Temple's bound with a proved gap for a 12-site piece of the triangular lattice in the Hubbard model

The sites, with one orbital each, lie on a triangular grid:

 1   2
   3   4   5
     6   7   8   9
  10      11  12

The 20 nearest-neighbour bonds are 1–2–3–4–5, 6–7–8–9, 11–12, 1–3, 2–4, 3–6, 4–6, 4–7, 5–7, 5–8, 6–10, 7–11, 8–11, 8–12 and 9–12. The Hamiltonian is H = −t Σ hᵢⱼ + U Σ nᵢ↑nᵢ↓, where hᵢⱼ = Σσ (c†ᵢσ cⱼσ + h.c.) hops along a bond. Here t = 1 and U = 3, so energies are in units of t.

With six electrons and total spin 1, this finite lattice model has 23,166 multiplets, with energies E₀ ≤ E₁ ≤ …. We bound E₀ from both sides, using only products of the Hamiltonian with vectors.

Bounds are rounded outwards: lower ones (including Temple's ρ) down, and upper ones (the mean energies) up. Differences and percentages come from the printed numbers.

Temple's inequality says that a state with mean energy m and variance σ² gives E₀ ≥ m − σ²/(ρ − m), provided that m < ρ ≤ E₁. It follows from ⟨(H − E₀)(H − ρ)⟩ ≥ 0. A Ritz value for E₁ is an upper bound, so it can't serve as ρ. But the repulsion is positive, so no level Eⱼ falls as U grows, and at U = 0 all are known. The one-electron levels are −3.8123, −2.7888, −1.4646, −0.8276, −0.1920, 0.2582, 0.6556, 1, 1.2992, 1.6500, 2.0846 and 2.1377. Listing their occupations from the lowest up, the free triplets begin:

level | occupations | energy
E₀ | 2211 | −15.4944
E₁ | 22101 | −14.8588
E₂ | 221001 | −14.4086
E₃ | 22011 | −14.2218
E₄ | 2121 | −14.1702
E₅ | 2210001 | −14.0112
E₆ | 220101 | −13.7716
E₇ | 22100001 | −13.6668
E₈ | 21201 | −13.5346
E₉ | 2112 | −13.5332
E₁₀ | 2201001 | −13.3742
E₁₁ | 221000001 | −13.3676
E₁₂ | 1221 | −13.1467
E₁₃ | 220011 | −13.1360
E₁₄ | 212001 | −13.0844

The free E₁ gives ρ = −14.859, but at U = 3 the best trial state has m = −13.994970, which is above it. So start from E₁₄ ≥ −13.085 and raise U in steps, with the start and the steps planned from the numerical low spectrum up to the final U. Eⱼ ≥ x means that at most j levels lie below x, so finding i of them in a window under x leaves at most j − i below the window, there and at all larger U. Residuals verify each value to 10⁻⁴ (2.3 s in all, without the planning).

U | known | eigenvalues found below that | conclusion
0.05 | E₁₄ ≥ −13.085 | −13.1028, −13.1141 | E₁₂ ≥ −13.115
0.3 | E₁₂ ≥ −13.115 | −13.1477, −13.1850, −13.3186, −13.3407, −13.4578, −13.5910 | E₆ ≥ −13.592
0.6 | E₆ ≥ −13.592 | −13.6152 | E₅ ≥ −13.616
0.85 | E₅ ≥ −13.616 | −13.6427, −13.7209 | E₃ ≥ −13.721
1.1 | E₃ ≥ −13.721 | −13.7481 | E₂ ≥ −13.749
1.85 | E₂ ≥ −13.749 | −13.7673 | E₁ ≥ −13.768

So ρ = −13.768 is valid at U = 3, whereas such a chain from E₁₀ or E₁₂ is estimated to end near −13.82 or −13.79. The trial states are Lanczos vectors grown from the free ground triplet, which has Σ⟨nᵢ↑nᵢ↓⟩ = 0.0265 + 0.0567 + 0.0810 + 0.0772 + 0.0406 + 0.0788 + 0.0711 + 0.0981 + 0.0249 + 0.0060 + 0.0315 + 0.0626 = 0.6550, and so m ≈ −15.4944 + 3×0.6550. The tridiagonal matrix begins with −13.53, −4.64, −1.48, −1.26, −2.73 on its diagonal and 1.96, 2.99, 6.29, 5.64 beside it. Lehmann's bound is Temple's for the vector of the same Krylov space that makes it highest. Widths are shares of the 0.466 that m gains in all.

Lanczos steps | m ≥ E₀ | σ² | ρ − m | Temple | width | Lehmann | width
0 | −13.529 | 3.83 | −0.239 | no bound | – | no bound | –
1 | −13.9408 | 0.379 | 0.1728 | −16.14 | 472% | −15.98 | 438%
2 | −13.973 | 0.111 | 0.205 | −14.52 | 117% | −14.39 | 89%
3 | −13.9852 | 0.0403 | 0.2172 | −14.18 | 42% | −14.12 | 29%
4 | −13.990 | 0.0219 | 0.222 | −14.089 | 21% | −14.044 | 12%
6 | −13.993 | 0.00499 | 0.225 | −14.016 | 4.9% | −14.005 | 2.6%
8 | −13.9946 | 0.00136 | 0.2266 | −14.0007 | 1.3% | −13.9975 | 0.62%
10 | −13.99490 | 0.000313 | 0.22690 | −13.9963 | 0.30% | −13.99558 | 0.15%
12 | −13.99495 | 0.000087 | 0.22695 | −13.99534 | 0.084% | −13.99513 | 0.039%
15 | −13.994970 | 0.0000142 | 0.226970 | −13.995033 | 0.014% | −13.994997 | 0.0058%

Taking E₀ ≈ −13.994970, after three steps the upper bound is off by 0.0098 and Temple's by 0.19. The inequality allows the admixed states to sit at ρ, 0.227 above E₀, while their typical excitation energy σ²/(m − E₀) is 0.0403/0.0098 ≈ 4.1. The numerical E₁ ≈ −13.263 in place of ρ would narrow Temple's last bracket by a factor of 3.22. Temple's last bound is −13.995033, and Lehmann's best gives −13.994997 ≤ E₀ ≤ −13.994970. This triplet is nondegenerate, with the next at least 0.226970 higher.